Weighted Anderson clusters for the spin-1 Heisenberg dimer–plaquette chain

Each cell n ∈ ℤ has spins aₙ, bₙ, cₙ and dₙ of length 1 (ħ = 1), and

H = Σₙ [−aₙ·bₙ − aₙ·cₙ − bₙ·dₙ − cₙ·dₙ + 0.5 bₙ·cₙ + 2 dₙ·aₙ₊₁].

Bound the ground-state energy per cell, e, by sharing each coupling among its copies in a finite cluster, equally and then optimally.

Gaps come from the printed, rounded bounds.

If the translates of K add up to H, then e is at least K's lowest level. All bounds are verified and rounded outwards. On the consecutive sites a₁, b₁, c₁, d₁, a₂ (written a₁…a₂), equal shares give

K = −a₁·b₁ − a₁·c₁ − b₁·d₁ − c₁·d₁ + (1/2) b₁·c₁ + 2 d₁·a₂.

The lowest sectors of K begin at −5 for total spin 1 (15 multiplets), −5.923 for 2 (15), −6.623 for 3 (10) and −4.855 for 4 (4). So e ≥ −6.623.

On a₁…b₂, equal shares give

K = −(1/2) (a₁·b₁ + a₂·b₂) − a₁·c₁ − b₁·d₁ − c₁·d₁ + (1/2) b₁·c₁ + 2 d₁·a₂.

The lowest sectors of K begin at −6.137 for total spin 1 (36 multiplets), −6.548 for 2 (40), −6.341 for 3 (29) and −6.010 for 4 (15). So e ≥ −6.548.

The lowest multiplet has ⟨a₁·b₁⟩ = 0.99 and ⟨a₂·b₂⟩ = 0.87. To first order, moving part of a negative coupling to a copy with a lower mean raises the level. Optimizing and rounding gives

K = −0.125 a₁·b₁ − 0.875 a₂·b₂ − a₁·c₁ − b₁·d₁ − c₁·d₁ + 0.5 b₁·c₁ + 2 d₁·a₂.

The lowest sectors of K begin at −6.242 for total spin 0, −6.507 for 1, −6.51802 for 2 and −6.240 for 3. So e ≥ −6.519.

Matrix-product states of bond dimension χ give e ≤ −6.154 (χ = 2), −6.266 (χ = 4), −6.295 (χ = 8), −6.302 (χ = 16) and −6.304 (χ = 32 to 48). For 9 of the 14 clusters tried, picked by their results, the table has the lower bound with equal shares, that level's total spin, and the bound with optimized shares. A gap is the distance to −6.304 as a fraction of |e| ≈ 6.304.

cluster | spins | states | equal shares | total spin | gap | optimized | gap | time
a₁…a₂ | 5 | 243 | −6.623 | 3 | 5.1% | −6.623 | 5.1% | 0.02 s
a₁…b₂ | 6 | 729 | −6.548 | 2 | 3.9% | −6.519 | 3.4% | 0.04 s
b₁…c₂ | 6 | 729 | −6.471 | 0 | 2.6% | −6.471 | 2.6% | 0.02 s
c₁…d₂ | 6 | 729 | −6.548 | 2 | 3.9% | −6.519 | 3.4% | 0.04 s
d₁…a₃ | 6 | 729 | −6.430 | 2 | 2.0% | −6.430 | 2.0% | 0.02 s
a₁…c₂ | 7 | 2187 | −6.552 | 2 | 3.9% | −6.430 | 2.0% | 0.08 s
b₁…a₃ | 8 | 6561 | −6.514 | 1 | 3.3% | −6.430 | 2.0% | 0.3 s
a₁…a₃ | 9 | 19683 | −6.508 | 1 | 3.2% | −6.402 | 1.6% | 7 s
d₁…d₃ | 9 | 19683 | −6.508 | 1 | 3.2% | −6.402 | 1.6% | 1 s

So −6.402 ≤ e ≤ −6.304. The lower bound comes from the row d₁…d₃, whose shares are listed below. The cluster a₁…b₂, which cuts d₀·a₁ on the left and a₂·c₂, b₂·d₂, b₂·c₂ on the right, leaves an optimized gap of 0.215, which is 1.7 times the 0.126 of d₁…a₃, which cuts b₁·d₁, c₁·d₁ on the left and a₃·b₃, a₃·c₃ on the right. On a₁…c₂ optimizing gains 0.122. With the rest kept equal, reweighting aₙ·bₙ and aₙ·cₙ alone recovers over 99.9% of the unrounded gain; bₙ·cₙ alone, 55% (separate gains need not add up).

On d₁…d₃, the rounded shares below, listed from left to right, prove e ≥ −6.402. At the optimum, some state of the lowest level gives all copies of a term one mean. The means are uncertified.

term | copies' means at equal shares | new shares | common mean at the optimum | trial state
aₙ·bₙ | 0.83, 0.93 | −0.27, −0.73 | 0.923 | 0.910
aₙ·cₙ | 0.83, 0.93 | −0.27, −0.73 | 0.923 | 0.910
bₙ·dₙ | 0.92, 1.00 | −0.93, −0.07 | 0.926 | 0.910
cₙ·dₙ | 0.92, 1.00 | −0.93, −0.07 | 0.926 | 0.910
bₙ·cₙ | 1.00, 1.00 | 0.25, 0.25 | 1.000 | 1.000
dₙ·aₙ₊₁ | −1.74, −1.59 | 0.22, 1.78 | −1.602 | −1.581

With coupling J on dₙ·aₙ₊₁, the cluster a₁…b₂ has these rounded best shares. The upper bounds use χ ≤ 16.

J | equal-share bound | shares of aₙ·bₙ | e ≥ | e ≤
0.5 | −4.176 | −0.25, −0.75 | −4.174 | −4.103
1 | −4.924 | −0.2, −0.8 | −4.915 | −4.789
3 | −8.282 | −0.2, −0.8 | −8.234 | −7.932
4 | −10.087 | −0.25, −0.75 | −10.026 | −9.640